First stop band for sound in a laminate of five layers

Longitudinal waves cross an infinite laminate of period 1, obeying −(p u′)′ = λ w u with λ = (2πν)². Its layers have thicknesses d = 0.2, 0.05, 0.35, 0.3 and 0.1, moduli p = 1, 50, 10, 50 and 50, and densities w = 5, 2, 3, 3 and 1. Bound the frequencies ν₁ and ν₂ at the edges of the first gap.

Bounds are rounded outwards (lower ones down, upper ones up). Percentages come from the printed numbers, and those after “at least” are rounded down.

The edges are the two lowest antiperiodic eigenvalues λⱼ = 1/xⱼ, and by Hadamard's theorem the period's transfer matrix has (2 + tr T)/4 = Π(1 − λxⱼ). A layer with r = d/p, m = wd and φ² = λrm multiplies (u, pu′) by [[cos φ, r sin φ/φ], [−λm sin φ/φ, cos φ]]. The running product T is a power series with exact rational coefficients, shown here cut short and rounded:

through layer | r | m | T₁₁ | T₁₂ | T₂₁ | T₂₂
1 | 0.2 | 1 | 1 − 0.1λ + 0.0016667λ² | 0.2 − 0.0066667λ | −λ + 0.033333λ² | 1 − 0.1λ + 0.0016667λ²
2 | 0.001 | 0.1 | 1 − 0.10105λ + 0.0017050λ² | 0.201 − 0.0067767λ | −1.1λ + 0.043385λ² | 1 − 0.12005λ + 0.0023387λ²
3 | 0.035 | 1.05 | 1 − 0.157925λ + 0.0053724λ² | 0.236 − 0.014886λ | −2.15λ + 0.17613λ² | 1 − 0.349475λ + 0.013009λ²
4 | 0.006 | 0.9 | 1 − 0.173525λ + 0.0068684λ² | 0.242 − 0.017626λ | −3.05λ + 0.32488λ² | 1 − 0.564575λ + 0.027543λ²
5 | 0.002 | 0.1 | 1 − 0.179725λ + 0.0075357λ² | 0.244 − 0.018779λ | −3.15λ + 0.34254λ² | 1 − 0.588875λ + 0.029362λ²

The full, unrounded product has
(2 + tr T)/4 ≈ 1 − 0.19215 λ + 0.009224527 λ² − 0.0001735966 λ³ + 1.726269×10⁻⁶ λ⁴ − 1.058217×10⁻⁸ λ⁵ + …

The xⱼ are the Green's operator's eigenvalues, all positive, and Newton's identities give its traces sₙ = Σ xⱼⁿ:
s₁ = Σr Σm/4 = 0.244×3.15/4 = 0.19215
s₂ ≈ 0.19215 s₁ − 0.009224527 × 2 ≈ 0.01847257
s₃ ≈ 0.19215 s₂ − 0.009224527 s₁ + 0.0001735966 × 3 ≈ 0.002297801
s₄ ≈ 0.19215 s₃ − 0.009224527 s₂ + 0.0001735966 s₁ − 1.726269×10⁻⁶ × 4 ≈ 0.0002975733
s₅ ≈ 0.19215 s₄ − 0.009224527 s₃ + 0.0001735966 s₂ − 1.726269×10⁻⁶ s₁ + 1.058217×10⁻⁸ × 5 ≈ 3.891057×10⁻⁵

Since x₁ ≤ s₁, ν₁ ≥ 0.363 (Lyapunov, Krein). The ratio sₙ/sₙ₋₁ bounds x₁ from below, being a weighted mean of the xⱼ. Likewise the roots of (s₃ − xs₂)(s₅ − xs₄) = (s₄ − xs₃)² are Ritz values, and bound x₁ and x₂ from below. From these s₂ to s₅, x² − 0.161315x + 0.00395697 ≈ 0, so x₁ ≥ 0.13114 and x₂ ≥ 0.0301. Each leaves less of s₅ for the other: x₁⁵ + x₂⁵ ≤ s₅, with x₂ ≤ x₁, gives x₁ ≤ 0.13121 and x₂ ≤ 0.0416. The exact traces confirm all four. Without rounding, in terms of ν = 1/(2π√x), and ending at other traces, against a true gap of about 0.4250 (uncertified, from the roots of 2 + tr T):

last trace | ν₁ | ν₂ | share of the gap proved
1 | ≥ 0.363 | ≥ 0.513 | none
2 | [0.431, 0.514] | ≥ 0.513 | none
3 | [0.438, 0.452] | ≥ 0.593 | 33.2%
4 | [0.4391, 0.4410] | [0.676, 1.235] | 55.3%
5 | [0.43938, 0.43950] | [0.781, 0.917] | 80.4%
6 | [0.4394019, 0.4394084] | [0.838, 0.875] | 93.8%
7 | [0.4394033, 0.4394038] | [0.8575, 0.8667] | 98.4%
8 | [0.4394034, 0.4394035] | [0.8627, 0.8650] | 99.6%
9 | [0.4394034, 0.4394035] | [0.86400, 0.86453] | 99.9%

Nine traces take 36 ms and forbid 0.4394035 < ν < 0.86400, a band 65% as wide as its central frequency. By their upper bounds, the two edges supply at least 68% and 17% of s₁, and 98% and 1.6% of s₃. The travel time is Σ√(rm) ≈ 0.447 + 0.0100 + 0.192 + 0.0735 + 0.0141, so Bragg's condition gives ν ≈ 0.679, inside the gap.